27 free fermions in a polyomino of 14 squares

· · A · ·
· B C · ·
D E F G H
I J K L ·
· M N · ·

A to N are unit squares. Spinless fermions fill the lowest 27 levels λₙ of the continuum −∇² in their union, which has hard walls. Bound each level and the total energy. Is Weyl's two-term formula a bound?

Bounds are rounded outwards (lower ones down, upper ones up). Gaps and percentages come from the printed numbers.

With area 14, the Li–Yau bound on the sum is 2π×27²/14 ≥ 327.1. Cutting the region into rectangles, and freeing each side that isn't entirely wall, lowers every level. A rectangle's levels are π² times the sum of (half-waves/length)² along x and y:

piece | size | hard on | levels/π²
AC | 1×2 | right, top | (1/2)² + (1/4)² = 5/16; (1/2)² + (3/4)² = 13/16; (1/2)² + (5/4)² = 29/16; (3/2)² + (1/4)² = 37/16; too high: (3/2)² + (3/4)² = 45/16
B | 1×1 | left, top | (1/2)² + (1/2)² = 1/2; (1/2)² + (3/2)² = 5/2; (3/2)² + (1/2)² = 5/2; too high: (3/2)² + (3/2)² = 9/2
DI | 1×2 | left, bottom, top | (1/2)² + (1/2)² = 1/2; (1/2)² + 1 = 5/4; (1/2)² + (3/2)² = 5/2; (3/2)² + (1/2)² = 5/2; too high: (3/2)² + 1 = 13/4
EFJKMN | 2×3 | bottom | 0 + (1/6)² = 1/36; 0 + (1/2)² = 1/4; (1/2)² + (1/6)² = 5/18; (1/2)² + (1/2)² = 1/2; 0 + (5/6)² = 25/36; (1/2)² + (5/6)² = 17/18; 1 + (1/6)² = 37/36; 1 + (1/2)² = 5/4; 0 + (7/6)² = 49/36; (1/2)² + (7/6)² = 29/18; 1 + (5/6)² = 61/36; 0 + (3/2)² = 9/4; (3/2)² + (1/6)² = 41/18; 1 + (7/6)² = 85/36; (1/2)² + (3/2)² = 5/2; (3/2)² + (1/2)² = 5/2; too high: (3/2)² + (5/6)² = 53/18
GH | 2×1 | right, top | (1/4)² + (1/2)² = 5/16; (3/4)² + (1/2)² = 13/16; (5/4)² + (1/2)² = 29/16; (1/4)² + (3/2)² = 37/16; too high: (3/4)² + (3/2)² = 45/16
L | 1×1 | right, bottom | (1/2)² + (1/2)² = 1/2; (1/2)² + (3/2)² = 5/2; (3/2)² + (1/2)² = 5/2; too high: (3/2)² + (3/2)² = 9/2

Hard partitions raise every level:

piece | size | levels/π²
A, H | 1×1 | 1 + 1 = 2; too high: 1 + 2² = 5
BCEFJKMN | 2×4 | (1/2)² + (1/4)² = 5/16; (1/2)² + (1/2)² = 1/2; (1/2)² + (3/4)² = 13/16; 1 + (1/4)² = 17/16; (1/2)² + 1 = 5/4; 1 + (1/2)² = 5/4; 1 + (3/4)² = 25/16; (1/2)² + (5/4)² = 29/16; 1 + 1 = 2; (3/2)² + (1/4)² = 37/16; (1/2)² + (3/2)² = 5/2; (3/2)² + (1/2)² = 5/2; 1 + (5/4)² = 41/16; (3/2)² + (3/4)² = 45/16; 1 + (3/2)² = 13/4; (3/2)² + 1 = 13/4; (1/2)² + (7/4)² = 53/16; (3/2)² + (5/4)² = 61/16; 1 + (7/4)² = 65/16; 2² + (1/4)² = 65/16; too high: (1/2)² + 2² = 17/4
DI, GL | 1×2 | 1 + (1/2)² = 5/4; 1 + 1 = 2; 1 + (3/2)² = 13/4; too high: 2² + (1/2)² = 17/4

Crouzeix–Raviart levels μₙ on triangles of diameter at most h give 1/λₙ ≤ 1/μₙ + (0.1893h)² (Liu). This proves λ₂₉ ≥ 33.3, which lets the Lehmann–Goerisch method turn 28 piecewise polynomial Ritz functions into lower bounds. Level by level, there are four lower bounds and two upper ones:

n | ≥ cut | ≥ enclosing 5×5 box | ≥ Liu | ≥ Lehmann | ≤ Ritz | ≤ partitioned
1 | 0.27 | 0.78 | 1.83 | 1.84413 | 1.84414 | 3.09
2 | 2.46 | 1.97 | 4.36 | 4.39065 | 4.39067 | 4.94
3 | 2.74 | 1.97 | 4.39 | 4.42072 | 4.42074 | 8.02
4 | 3.08 | 3.15 | 6.31 | 6.34065 | 6.34067 | 10.49
5 | 3.08 | 3.94 | 8.08 | 8.13167 | 8.13169 | 12.34
6 | 4.93 | 3.94 | 9.46 | 9.55018 | 9.55023 | 12.34
7 | 4.93 | 5.13 | 10.03 | 10.11252 | 10.11255 | 12.34
8 | 4.93 | 5.13 | 10.75 | 10.82871 | 10.82874 | 12.34
9 | 4.93 | 6.71 | 12.46 | 12.54850 | 12.54853 | 15.43
10 | 6.85 | 6.71 | 13.30 | 13.38795 | 13.38797 | 17.89
11 | 8.01 | 7.10 | 14.51 | 14.61726 | 14.61729 | 19.74
12 | 8.01 | 7.89 | 15.43 | 15.55083 | 15.55087 | 19.74
13 | 9.32 | 7.89 | 15.63 | 15.74112 | 15.74114 | 19.74
14 | 10.14 | 9.86 | 17.29 | 17.46600 | 17.46605 | 19.74
15 | 12.33 | 9.86 | 17.57 | 17.70878 | 17.70880 | 19.74
16 | 12.33 | 10.26 | 19.60 | 19.73920 | 19.73921 | 22.83
17 | 13.43 | 10.26 | 21.75 | 21.97675 | 21.97683 | 24.68
18 | 15.90 | 11.44 | 21.94 | 22.19661 | 22.19673 | 24.68
19 | 16.72 | 11.44 | 23.24 | 23.53833 | 23.53846 | 25.30
20 | 17.88 | 12.63 | 23.36 | 23.66991 | 23.67006 | 27.76
21 | 17.88 | 13.42 | 23.70 | 23.98983 | 23.98995 | 32.08
22 | 22.20 | 13.42 | 26.98 | 27.28425 | 27.28468 | 32.08
23 | 22.48 | 14.60 | 27.40 | 27.70784 | 27.70828 | 32.08
24 | 22.82 | 14.60 | 27.52 | 27.87255 | 27.87293 | 32.08
25 | 22.82 | 15.79 | 28.38 | 28.69681 | 28.69767 | 32.70
26 | 23.30 | 15.79 | 29.85 | 30.27014 | 30.27170 | 37.63
27 | 24.67 | 16.18 | 30.72 | 31.12273 | 31.12471 | 40.10

Below, bracketing sums the cut and partitioned columns, and the finer Liu row and the last row sum theirs. The other rows are separate runs. Rows with a polynomial degree use Lehmann–Goerisch and Ritz, on meshes that are plain or graded towards the re-entrant corners. Liu's totals are compared with the last upper bound.

method | size | total ≥ | total ≤ | gap/upper | time
bracketing | 6 and 5 pieces | 318 | 572 | 44% | –
Liu, h = 0.35 | 632 edges | 409.8 | – | 13% | 80 ms
Liu, h = 0.088 | 10592 edges | 465.8 | – | 1.0% | 1.5 s
degree 2 | 185 functions | no bound, as Ritz value 28 is 34.75 | 493.9 | – | 10 ms
degree 3 | 445 functions | 459 | 473 | 3.0% | 40 ms
degree 3, graded | 1057 functions | 466.3 | 471.5 | 1.1% | 80 ms
degree 5, graded | 4781 functions | 470.7046 | 470.7113 | 0.0014% | 0.5 s

With perimeter 20, Weyl's (14λ − 20√λ)/(4π) = n − 1/2 gives 2.87, 4.31, 5.64, 6.89, 8.11, 9.29, 10.5, 11.6, 12.7, 13.8, 14.9, 16.0, 17.1, 18.2, 19.3, 20.4, 21.4, 22.5, 23.5, 24.6, 25.6, 26.7, 27.7, 28.8, 29.8, 30.8, 31.8. It is over 0.6% too high for n = 1, 3, 4, 7, 8, 9, 10, 11, 12, 13, 14, 15, 16, 18, 20, 21, 24, 25, 26 and 27 and over 0.6% too low for n = 2, 6, 17 and 22, so it bounds the levels from neither side. Its total is 485.